Extended Bose–Hubbard model on the square tube at fixed chemical potential: moment bootstrap

Each site of the infinite square tube (four legs, joined by a ring of rungs at every step) holds any number of bosons, n = b†b. A site has 2 leg bonds and 2 rung bonds.
H = −Σ_leg (b_i†b_j + h.c.) − Σ_rung (b_i†b_j + h.c.) + (2/3) Σ_leg n_i n_j + (2/3) Σ_rung n_i n_j + 3 Σ n_i(n_i − 1) − 9 Σ n_i.
Bound e, the lowest energy per site over all particle numbers.

Bounds and proved ranges are rounded outwards (lower ends down, upper ends up). Gaps come from the rounded bounds.

For a first lower bound, dropping (b_i − b_j)†(b_i − b_j) ≥ 0 and n_i n_j ≥ 0 from every bond leaves 3n(n − 1) − 13n on each site. For n = 0, 1, 2, … this convex function starts 0, −13, −20, −21, −16, −5, so e ≥ −21.

Trial states give the upper bounds −11.744 from a mean-field product with ⟨n⟩ = 1.71 and |⟨b⟩| = 1.21; −11.864 from a product of clusters of 4 sites; −11.894, −11.963, −12.017 and −12.026 from matrix-product states of bond dimension 2, 4, 8 and 12.

The bootstrap works with the moments of a large periodic lattice's ground state, which stays a ground state when averaged over the space group, complex conjugation and the global phase. Let 1 be a neighbour of site 0 across a leg bond and 2 be a neighbour across a rung bond, and average over the choices. Then
e = −9⟨n⟩ + 3⟨b†²b²⟩ − 2⟨b₀†b₁⟩ − 2⟨b₀†b₂⟩ + (2/3)⟨n₀n₁⟩ + (2/3)⟨n₀n₂⟩.
Minimizing this under constraints that the ground state obeys gives a lower bound. For any operators O, the matrix ⟨O†O′⟩ is positive (positivity), and ⟨[H, O]⟩ = 0 (stationarity). As no O can lower the energy, the matrix G(O, O′) = ½⟨O†[H, O′] + O′†[H, O]⟩ is positive too (stability). For example,
G(b, b) = 9⟨n⟩ − 6⟨b†²b²⟩ + 2⟨b₀†b₁⟩ + 2⟨b₀†b₂⟩ − (4/3)⟨n₀n₁⟩ − (4/3)⟨n₀n₂⟩
G(b†, b†) = −9 + (17/3)⟨n⟩ + 6⟨b†²b²⟩ − 2⟨b₀†b₁⟩ − 2⟨b₀†b₂⟩ + (4/3)⟨n₀n₁⟩ + (4/3)⟨n₀n₂⟩
G(n, n) = 2⟨b₀†b₁⟩ + 2⟨b₀†b₂⟩
G(b², b²) = 12⟨b†²b²⟩ − 12⟨b†³b³⟩ + 4⟨b₀†²b₀b₁⟩ + 4⟨b₀†²b₀b₂⟩ − (8/3)⟨b₀†²b₁†b₀²b₁⟩ − (8/3)⟨b₀†²b₂†b₀²b₂⟩
G(b†b², b†b²) = 3⟨b†²b²⟩ − 9⟨b†³b³⟩ − 6⟨b†⁴b⁴⟩ + 4⟨b₀†²b₀b₁⟩ + 4⟨b₀†²b₀b₂⟩ − (4/3)⟨b₀†²b₁†b₀²b₁⟩ − (4/3)⟨b₀†²b₂†b₀²b₂⟩ + 2⟨b₀†³b₀²b₁⟩ + 2⟨b₀†³b₀²b₂⟩ − (4/3)⟨b₀†³b₁†b₀³b₁⟩ − (4/3)⟨b₀†³b₂†b₀³b₂⟩
G(b†², b†²) = −24 + (104/3)⟨n⟩ + 60⟨b†²b²⟩ + 12⟨b†³b³⟩ − 8⟨b₀†b₁⟩ − 8⟨b₀†b₂⟩ + (32/3)⟨n₀n₁⟩ + (32/3)⟨n₀n₂⟩ − 4⟨b₀†²b₀b₁⟩ − 4⟨b₀†²b₀b₂⟩ + (8/3)⟨b₀†²b₁†b₀²b₁⟩ + (8/3)⟨b₀†²b₂†b₀²b₂⟩
G(b, b†b²) = 3⟨b†²b²⟩ − 6⟨b†³b³⟩ + 2⟨b₀†²b₀b₁⟩ + 2⟨b₀†²b₀b₂⟩ − (4/3)⟨b₀†²b₁†b₀²b₁⟩ − (4/3)⟨b₀†²b₂†b₀²b₂⟩

The first rung is positivity for the operators 1, b₀², b₀³, and b, b† and n on site 0 and its 4 neighbours. Later rungs add stationarity and stability, which grow with the moments in use, and these groups of operators with their adjoints (not counting any that the first rung has):
hops (8 operators): b_i†b_j, n_j on bonds at site 0
far (46 operators): b within four steps
two-step (26 operators): b_i†b_k for two-step paths that contain site 0
cubics (42 operators): b_i, n_i b_i, n_i b_j, b_i†b_j² on the hops' bonds
pairs (17 operators): b_i², b_i b_j there
quartics (25 operators): b_i†²b_i², b_i†²b_i b_j, n_i n_j there
integers: ⟨O†(n₀ − m)(n₀ − m − 1)O′⟩ is positive, for m = 0…3 and O of degree 2 or less
Each dual certificate is checked in interval arithmetic. Its residual is controlled by a priori bounds ⟨b†ᵏbᵏ⟩ ≤ 3.2, 6.9, 13, 19, … for k = 1, 2, …, which follow from G(bᵏ, bᵏ) ≥ 0.

Each row keeps the earlier constraints. Where there was a choice, the first column shows the gap that each candidate would leave, and the best was taken. Gaps to −12.026 are relative to the size of the best trial state's hopping energy, which is 6.03.
gap if added | added | moments | largest matrix | e ≥ | gap | seconds (other candidates excluded)
– | first rung | 13 | 6 | −14.770 | 46% | 0.02
– | stationarity and stability | 33 | 6 | −14.770 | 46% | 0.02
hops 10%, far 46%, two-step 21%, cubics 23%, pairs 46%, quartics 44%, integers 44% | hops | 128 | 14 | −12.644 | 10% | 0.04
far 10%, two-step 6.8%, cubics 7.0%, pairs 7.8%, quartics 6.4%, integers 10% | quartics | 287 | 39 | −12.412 | 6.4% | 0.2
far 6.4%, two-step 4.0%, cubics 5.4%, pairs 6.4%, integers 6.2% | two-step | 360 | 65 | −12.268 | 4.0% | 0.3
far 3.8%, cubics 3.4%, pairs 3.9%, integers 4.0% | cubics | 808 | 65 | −12.231 | 3.4% | 1
far 2.0%, pairs 3.4%, integers 3.4% | far | 1629 | 65 | −12.148 | 2.0% | 8
pairs 2.0%, integers 2.0% | integers | 1645 | 65 | −12.147 | 2.0% | 8
– | pairs | 1645 | 65 | −12.147 | 2.0% | 8
The last rung has 121 stationarity equations. Its gap is 4.7% without stability, 3.7% without cubics, 3.4% without hops, 3.4% without far, 3.0% without quartics, 2.9% without two-step, 2.1% without stationarity and still 2.0% without integers or without pairs.

Some optimal moments of the first and last rungs follow. They are uncertified, and quantities at an optimum use their unrounded values. Extremizing a moment on the last rung, with the energy held below the best trial state's, proves a range for it. A dash marks a first-rung moment that isn't in e, or a range that wasn't calculated.
moment | first rung | last rung | proved range
⟨n⟩ | 1.85 | 1.73 | 1.65 to 1.80
⟨b†²b²⟩ | 1.56 | 1.89 | 1.68 to 2.10
⟨b₀†b₁⟩ | 1.85 | 1.51 | 1.36 to 1.60
⟨b₀†b₂⟩ | 1.846 | 1.518 | –
⟨n₀n₁⟩ | 3.408 | 2.859 | –
⟨b†³b³⟩ | – | 1.168 | –
At the last optimum, G(b, b†b²)² ≤ G(b, b) G(b†b², b†b²) reads 0.808² ≤ 2.67 × 3.53. The density is strictly between 1 and 2, which excludes a Mott insulator of integer filling. In all, −12.147 ≤ e ≤ −12.026. Fitted to the last rung's moments, the operator A ≈ b₀ + 0.6n₀b₀ − 0.55 Σ_leg b_j − 0.52 Σ_rung b_j + 0.051n₀ Σ_leg b_j + 0.055n₀ Σ_rung b_j − 0.028 Σ_leg n_j b_j + 0.013 Σ_rung n_j b_j has ⟨A†A⟩ = 0.015 before rounding, against 1.7 for its first term alone, so its square is a nearly tight constraint.

With stationarity, stability, hops, quartics and two-step added, at other chemical potentials:
coefficient of Σ n | e ≥ | trial state's e | ⟨n⟩
−6 | −7.60 | −7.38 | 1.17 to 1.49
−15/2 | −9.80 | −9.57 | 1.35 to 1.67
−21/2 | −15.01 | −14.74 | 1.71 to 2.03
−12 | −18.01 | −17.73 | 1.89 to 2.20